An electron in a hard sphere with an axial octupole and a magnetic field

In atomic units and without spin, H = ½(p + A)² + 10(2z³ − 3x²z − 3y²z), with A = 5(−y, x, 0), in the continuum ball r < 1, with ψ = 0 at its wall. Enclose E, the lowest level with L_z = −1. Levels are counted within that sector.

Bounds are rounded outwards (lower ones and floors down, upper ones up). Gaps come from the printed numbers.

Split off U = 10(2z³ − 3x²z − 3y²z) + 12.5(x² + y²), which is at least −20 in the ball. The rest, including 5L_z, separates, and local energies bound its first levels:
level | orbital | at least | with U = −20
1 | 2p | 5.09 | −14.91
2 | 3d | 11.60 | −8.40
3 | 4f | 19.41 | −0.59
4 | 3p | 24.83 | 4.83
5 | 5g | 28.47 | 8.47
6 | 4d | 36.35 | 16.35
7 | 6h | 38.76 | 18.76
8 | 5f | 49.25 | 29.25

Try f = r(1 − r)Y(1, −1), where Y(ℓ, m) are normalized spherical harmonics with Condon–Shortley signs.
  (2z³ − 3x²z − 3y²z)Y(1, −1) = r³[−(6√5/35)Y(2, −1) + (2√30/21)Y(4, −1)], and ⟨r³⟩ = 7/24.
  (x² + y²)Y(1, −1) = r²[(4/5)Y(1, −1) − (2√14/35)Y(3, −1)], and ⟨r²⟩ = 5/12.
With ⟨½p²⟩ = 21/2, E ≤ 10.5 − 5 + 25/6 ≤ 9.67, and the variance is 52.74. Temple's bound E ≥ ⟨H⟩ − variance/(ρ − ⟨H⟩) needs a floor ρ under level 2 but above ⟨H⟩, and −8.40 is too low.

To raise it, replace U by sU − 20(1 − s), so that every level rises with s. A floor ρ for one level then stays valid at larger s. There, each negative root of (H − ρ)v = μ(H − ρ)²v in a basis gives a floor ρ + 1/μ for one of the levels below (Lehmann). With 105 polynomials, and each s chosen beforehand from their Ritz values:
s | floor used | new floors, from level 1 | seconds, given the matrices
0.4 | 29.25 for level 8 | −5.49, 0.81, 8.63, 14.15, 17.86, 25.32, 28.27 | 0.007
0.5 | 28.27 for level 7 | −3.16, 3.10, 10.91, 16.46, 20.22, 27.53 | 0.004
0.8 | 27.53 for level 6 | 3.79, 9.92, 17.69, 23.35, 27.27 | 0.004
0.95 | 27.27 for level 5 | 7.23, 13.30, 21.05, 26.78 | 0.004
1 | 26.78 for level 4 | 8.38, 14.42, 22.16 | 0.003
With ρ = 14.42 as the floor for level 2, the single function f gives about 9.667 − 52.74/4.753, so E ≥ −2. Two orthogonal functions, each normalized, do better:
function | row of H | row of H² | coefficient
r(1 − r)Y(1, −1) | 9.667, 4.648 | 146.19, 309.31 | 5
r(1 − r)(r − 5/8)Y(1, −1) | 4.648, 31.655 | 309.31, 1607.98 | −1
That mixture has ⟨H⟩ ≈ 226.85/26 ≈ 8.725, ⟨H²⟩ ≈ 2169.63/26 ≈ 83.45 and variance 7.32, so 7.4 ≤ E ≤ 8.8.

Lehmann's lower bound is Temple's for the best mixture. Here it and Ritz's upper bound use polynomials in r, x, y and z that vanish at the wall, and Δ ≈ 6.04 is the distance to level 2.
degree | functions | Lehmann from 14.42 | Ritz | gap/Δ | seconds, given the matrices
2 | 1 | −2 | 10 | 2.0 | 0.003
3 | 3 | 7.5 | 8.6 | 0.18 | 0.003
4 | 6 | 7.89 | 8.50 | 0.10 | 0.003
5 | 10 | 8.24 | 8.41 | 0.028 | 0.004
6 | 15 | 8.366 | 8.388 | 0.0036 | 0.005
8 | 28 | 8.3844 | 8.3857 | 2.2e-4 | 0.005
10 | 45 | 8.385494 | 8.385559 | 1.1e-5 | 0.006
12 | 66 | 8.3855544 | 8.3855556 | 2.0e-7 | 0.006
The first floor, −8.40, is below E itself.

The best function has ⟨2z³ − 3x²z − 3y²z⟩ ≈ −0.0433 (f has 0) and ⟨x² + y²⟩ ≈ 0.267 (f has 0.333), and its largest weights are 0.9732 on Y(1, −1), 0.0184 on Y(2, −1), 0.0051 on Y(3, −1), 0.0032 on Y(4, −1) and 3.3e-5 on Y(6, −1) (uncertified).

Scaling the applied fields:
factor | steps in s | level 2's floor before | after | lower | upper
0.1 | 1 | 14.10 | 16.13 | 9.6299 | 9.6300
0.3 | 1 | 9.10 | 15.38 | 8.9054 | 8.9055
0.7 | 4 | −0.90 | 14.54 | 8.2497 | 8.2498
1 | 5 | −8.40 | 14.42 | 8.3855 | 8.3856
1.3 | 6 | −15.90 | 14.59 | 8.9662 | 8.9663